Do 5dσ and 5fσ cross in NHe⁸⁺?

An electron in ℝ³ has H = −½Δ − 7/r_A − 2/r_B in atomic units, with A and B fixed R apart. In ξ = (r_A+r_B)/R and η = (r_B−r_A)/R, the level 5dσ has axial angular momentum m = 0, 2 nodes in ξ and 2 nodes in η, and 5fσ has m = 0, one node in ξ and 3 nodes in η (the names are those of the united atom). Are their energies E(R) ever equal?

Bounds are rounded outwards (lower ones down, upper ones up). The column "apart by at least" and the percentage come from the printed bounds.

5dσ starts from charge 9's 5d as −81/50 − 0.1728R². 3sσ, 4pσ and 5dσ never cross, so at large R they end at −49/18 (n = 3 on A), −49/32 (n = 4 on A) and −49/50 (n = 5 on A), 5dσ with parabolic numbers n₁ = 2, n₂ = 2. There it is about −49/50 − 2/R.
5fσ starts from charge 9's 5f as −81/50 − 0.05760R². 2sσ, 3pσ, 4dσ and 5fσ never cross, so at large R they end at −49/8 (n = 2 on A), −49/18 (n = 3 on A), −49/32 (n = 4 on A) and −49/50 (n = 5 on A), 5fσ with parabolic numbers n₁ = 1, n₂ = 3. There it is about −49/50 − 2/R − 30/(7R²).
These series put 5dσ lower at small R and 5fσ lower at large R.

With E = −2p²/R², 2r_Ar_B(H−E) is the sum of X = −∂(ξ²−1)∂ + p²(ξ²−1) − 9Rξ on ξ > 1 and Y = −∂(1−η²)∂ + p²(1−η²) − 5Rη on |η| < 1. 5dσ pairs X's third eigenvalue α with Y's third β, and 5fσ the second with the fourth. As α + β grows with p and vanishes at the level, a level is above a trial energy exactly when its α + β > 0 there. On Laguerre and Legendre series, X and Y are diagonal plus a sum of squares. Dropping the squares beyond a cut gives exact floors under α and β, and zeroing the coefficients beyond it gives ceilings.
At R = 1 and p = 0.93, 5dσ has α ≤ −7.3 and β ≤ 7.1, so α + β ≤ −0.2; 5fσ has α ≥ −12.4 and β ≥ 12.6, so α + β ≥ 0.2. So 5dσ < −2(0.93/1)² < 5fσ.
At R = 1.5 and p = 1.42, 5dσ has α ≥ −7.9 and β ≥ 8.2, so α + β ≥ 0.3; 5fσ has α ≤ −13.8 and β ≤ 13.6, so α + β ≤ −0.2. So 5fσ < −2(1.42/1.5)² < 5dσ.
Hence they cross between 1 and 1.5. At 1.5, cuts at N Laguerre and L Legendre terms give:
N | L | 5fσ | 5dσ | apart by at least | time
4 | 5 | [−1.99, −1.79] | [−1.78, −1.72] | 0.01 | 10 ms
4 | 7 | [−1.825, −1.819] | [−1.750, −1.732] | 0.069 | 10 ms
5 | 7 | [−1.8231, −1.8216] | [−1.7483, −1.7481] | 0.0733 | 10 ms

Bisecting [1, 1.5], with cuts that enclose each level to 1/30 of their difference before rounding:
R | 5dσ | 5fσ | lower | N, L (each the larger of the two levels')
1.2 | [−1.784, −1.782] | [−1.737, −1.736] | 5dσ | 5, 7
1.4 | [−1.763, −1.762] | [−1.793, −1.791] | 5fσ | 5, 7
1.3 | [−1.775, −1.774] | [−1.763, −1.762] | 5dσ | 5, 8
1.35 | [−1.7688, −1.7686] | [−1.7771, −1.7770] | 5fσ | 5, 8
1.32 | [−1.7722, −1.7720] | [−1.7685, −1.7683] | 5dσ | 5, 8
1.34 | [−1.7700, −1.7698] | [−1.7742, −1.7741] | 5fσ | 5, 8
1.33 | [−1.77103, −1.77101] | [−1.77126, −1.77125] | 5fσ | 6, 9
1.325 | [−1.7717, −1.7715] | [−1.7699, −1.7698] | 5dσ | 6, 8
1.328 | [−1.77125, −1.77124] | [−1.77069, −1.77067] | 5dσ | 6, 9
A crossing lies in [1.328, 1.33], a range of 0.15%. The product RE falls as R grows, by the virial theorem, so the energy there is between 1.33×(−1.7711)/1.328 ≥ −1.7738 and 1.328×(−1.7712)/1.33 ≤ −1.7685, using long cuts for 5dσ's floor at 1.33 and its ceiling at 1.328.

There, uncertified, 5dσ has kinetic energy 1.62, ⟨ξ⟩ = 2.52 and ⟨η⟩ = −0.31 in its eigenfunctions of X and Y, and 5fσ has 2.15, 2.48 and −0.15, so the slopes differ by 0.53/1.33 ≈ 0.40. Both have m = 0, yet the non-crossing rule fails, because α is a further conserved quantity: about −7.81 for 5dσ and −13.2 for 5fσ.

Since RE falls, on a stretch [x, y] the difference 5dσ − 5fσ is at least (y × 5dσ's floor at y − x × 5fσ's ceiling at x)/y:
on [2.39, 3], (2.39×1.96 − 3×1.51)/3 ≥ 0.0514;
on [2.04, 2.39], (2.04×1.94 − 2.39×1.6)/2.39 ≥ 0.0558;
on [1.83, 2.04], (1.83×1.9 − 2.04×1.66)/2.04 ≥ 0.0444;
on [1.7, 1.83], (1.7×1.87 − 1.83×1.7)/1.83 ≥ 0.0371;
on [1.605, 1.7], (1.605×1.85 − 1.7×1.72)/1.7 ≥ 0.0266;
on [1.538, 1.605], (1.538×1.83 − 1.605×1.74)/1.605 ≥ 0.0136;
on [1.5, 1.538], (1.5×1.821 − 1.538×1.743)/1.538 ≥ 0.0330.
That excludes a crossing from 1.5 to 3.